Is there a complete gap above band 1 of a centred rectangular lattice with plane group cm?

An atom in the infinite continuum has H = −∇² + V with

V = 2 cos x cos y + 0.8 sin 2y.

The coordinates are the phases bᵢ·r of the conventional cell's reciprocal basis, so ∇² = ∂x² + 1.5∂y², with energies in units of ħ²b₁²/2m. Reciprocal vectors G = (h, j) have integer entries with h + j even, and |G|² = h² + 1.5j². Bound Δ = min E₂(k) − max E₁(k), over the whole Brillouin zone of the primitive cell.

Bounds are rounded outwards (lower ones down, upper ones up), and squared distances are rounded up. Percentages and bounds on Δ come from the printed numbers, unless marked “before rounding” or “by slope”.

Term by term V ≥ −(2×1 + 0.8×1) = −2.8, and subdividing the cell proves V ≥ v = −2.43. Treated as separate oscillators (uncertified), the wells give Δ ≈ 1.9.

well at (in units of π) | per primitive cell | V | curvatures κ | quanta √(2κ) | lowest level
(0, 0.85) | 1 | −2.43 | 1.78, 6.59 | 1.89, 3.63 | 0.33

Symmetry and time reversal leave 1/4 of the zone, a quadrilateral with corners Γ = (0, 0), (1, 0), (1, 1/6) and (0, 5/6), where |k|² ≤ 25/24. Plane waves up to a cutoff give upper bounds. On the rest H(k) ≥ d(G) = (|G| − |k|max)² − 2.43. If every d exceeds 2, subtracting Σ V|G⟩⟨G|V/(d − 2) over them (Schur) gives a lower matrix, whose levels below 2 are lower bounds at every k. Where a coarse search puts the edges, the two matrices give:

G² up to | waves | least d | E₁ at (1, 0) | E₂ at (1/2, 1/2)
6 | 9 | (√10 − 1.02)² − 2.43 ≈ 2.2 | [−3.360, 0.099] | [−0.349, 0.857]
16 | 23 | (√22 − 1.02)² − 2.43 ≈ 11.0 | [0.02817, 0.02905] | [0.81419, 0.81485]
38.5 | 51 | (√40 − 1.02)² − 2.43 ≈ 25.7 | [0.028573, 0.028574] | [0.814437, 0.814438]

With 51 waves, the symmetry points and corners show that Δ ≤ 0.815 − 0.028 = 0.787:

k | levels for V = 0 | E₁ | E₂
Γ | 0, 5/2 (×4) | [−0.437, −0.436] | [1.898, 1.899]
(1/2, 1/2) | 5/8 (×2) | [−0.189, −0.188] | [0.814, 0.815]
(1, 0) | 1 (×2) | [0.028, 0.029] | [0.834, 0.835]
(1, 1/6) | 25/24 (×3) | [−0.003, −0.002] | [0.873, 0.874]

In between, use that H(k) − |k|² is affine in k. Cut the domain into six cells and freeze the lowest state of each centre. Its energy is at least E₁ and convex in k, so the corners prove E₁ ≤ 0.239, as the worst cell keeps the better bound that the same test gave on a larger cell, from which it was cut:

corners | top Ritz value there | bound kept from a larger cell
Γ, (1/2, 1/12), (1/2, 1/2) | −0.361, −0.237, 0.012 | –
Γ, (1/2, 1/2), (0, 5/12) | −0.357, 0.009, −0.257 | –
Γ, (1, 0), (1/2, 1/12) | −0.340, 0.328, −0.249 | 0.239 on Γ, (1, 0), (1, 1/6)
(0, 5/12), (1/2, 1/2), (0, 5/6) | −0.183, −0.095, 0.130 | –
(1/2, 1/12), (1, 0), (1, 1/6) | −0.093, 0.109, 0.091 | –
(1/2, 1/12), (1, 1/6), (1/2, 1/2) | −0.141, 0.157, −0.114 | –

For E₂, cut the domain afresh, and in each cell add to the lower matrix a large multiple of the projector on the centre's lowest state. That has rank one, so the least eigenvalue μ is still at most E₂. For any point c, μ − |k − c|² is concave in k, so its least value at the corners bounds the whole cell. With rounded entries this gives E₂ ≥ 0.651, as the worst cell keeps the better bound that the same test gave on a larger cell, from which it was cut:

corners | μ there | c | squared distance to c | least difference | bound kept from a larger cell
Γ, (1/2, 1/12), (1/4, 1/4) | 1.882, 1.137, 1.228 | (0.48, 0.09) | 0.243, 0.001, 0.092 | 1.136 | –
Γ, (1/2, 1/2), (0, 5/12) | 1.885, 0.625, 1.289 | (1/2, 1/2) | 0.625, 0, 0.261 | 0.625 | 0.651 on Γ, (1/2, 1/2), (0, 5/6)
Γ, (1, 0), (1, 1/6) | 1.701, 0.659, 0.671 | (1, 0.06) | 1.006, 0.006, 0.018 | 0.653 | –
(0, 5/12), (1/2, 1/2), (0, 5/6) | 1.249, 0.757, 0.847 | (0.3, 0.63) | 0.159, 0.066, 0.153 | 0.691 | –
(1/4, 1/4), (1/2, 1/12), (1/2, 1/2) | 1.213, 1.149, 0.709 | (1/2, 1/2) | 0.157, 0.261, 0 | 0.709 | –
(1/2, 1/12), (1, 1/6), (1/2, 1/2) | 1.070, 0.727, 0.794 | (0.79, 0.31) | 0.162, 0.075, 0.139 | 0.652 | –

Conversely, E₁ ≥ 0.0285731 at (1, 0) and E₂ ≤ 0.8144379 at (1/2, 1/2), so Δ ≤ 0.7858648. The slack is the distance to that, as a share of its size. Now bisect the worst cell repeatedly, each half keeping its parent's bound if that is better. Here the corner values and distances aren't rounded. For comparison, the last column uses only that √(E + 2.43) has slope at most 1 in k, with at least as many cells.

cells | max E₁ ≤ | min E₂ ≥ | Δ ≥ | slack | time | Δ ≥, by slope
2 + 2 | 0.366 | 0.277 | −0.089 | 111% | 14 ms | −3.427
6 + 6 | 0.239 | 0.651 | 0.412 | 48% | 58 ms | −1.941
24 + 24 | 0.044 | 0.780 | 0.736 | 6.3% | 0.3 s | −0.300
100 + 100 | 0.0285738 | 0.8144359 | 0.7858621 | 0.00034% | 1.2 s | 0.398

So 0.7858621 ≤ Δ ≤ 0.7858648, and the gap is complete. Before rounding, the cutoff's uncertainty in the two levels behind the upper bound makes up 37% of this interval. Discarding the cells whose bounds rule them out puts the maximum within 0.0032 of (1, 0) and the minimum within 0.004 of (1/2, 1/2), up to symmetry, so the gap is indirect. The oscillator estimate is about 2.4 times the gap.

The same proof at other depths gives:

V scaled by | max E₁ | min E₂ | Δ
0.25 | [0.883, 0.885] | [0.728, 0.730] | [−0.157, −0.153]
0.5 | [0.638, 0.639] | [0.794, 0.795] | [0.155, 0.157]
0.75 | [0.346, 0.347] | [0.821, 0.822] | [0.474, 0.476]
1 | [0.0285731, 0.0285738] | [0.8144359, 0.8144379] | [0.7858621, 0.7858648]

The gap opens between 0.25 and 0.5 times this depth.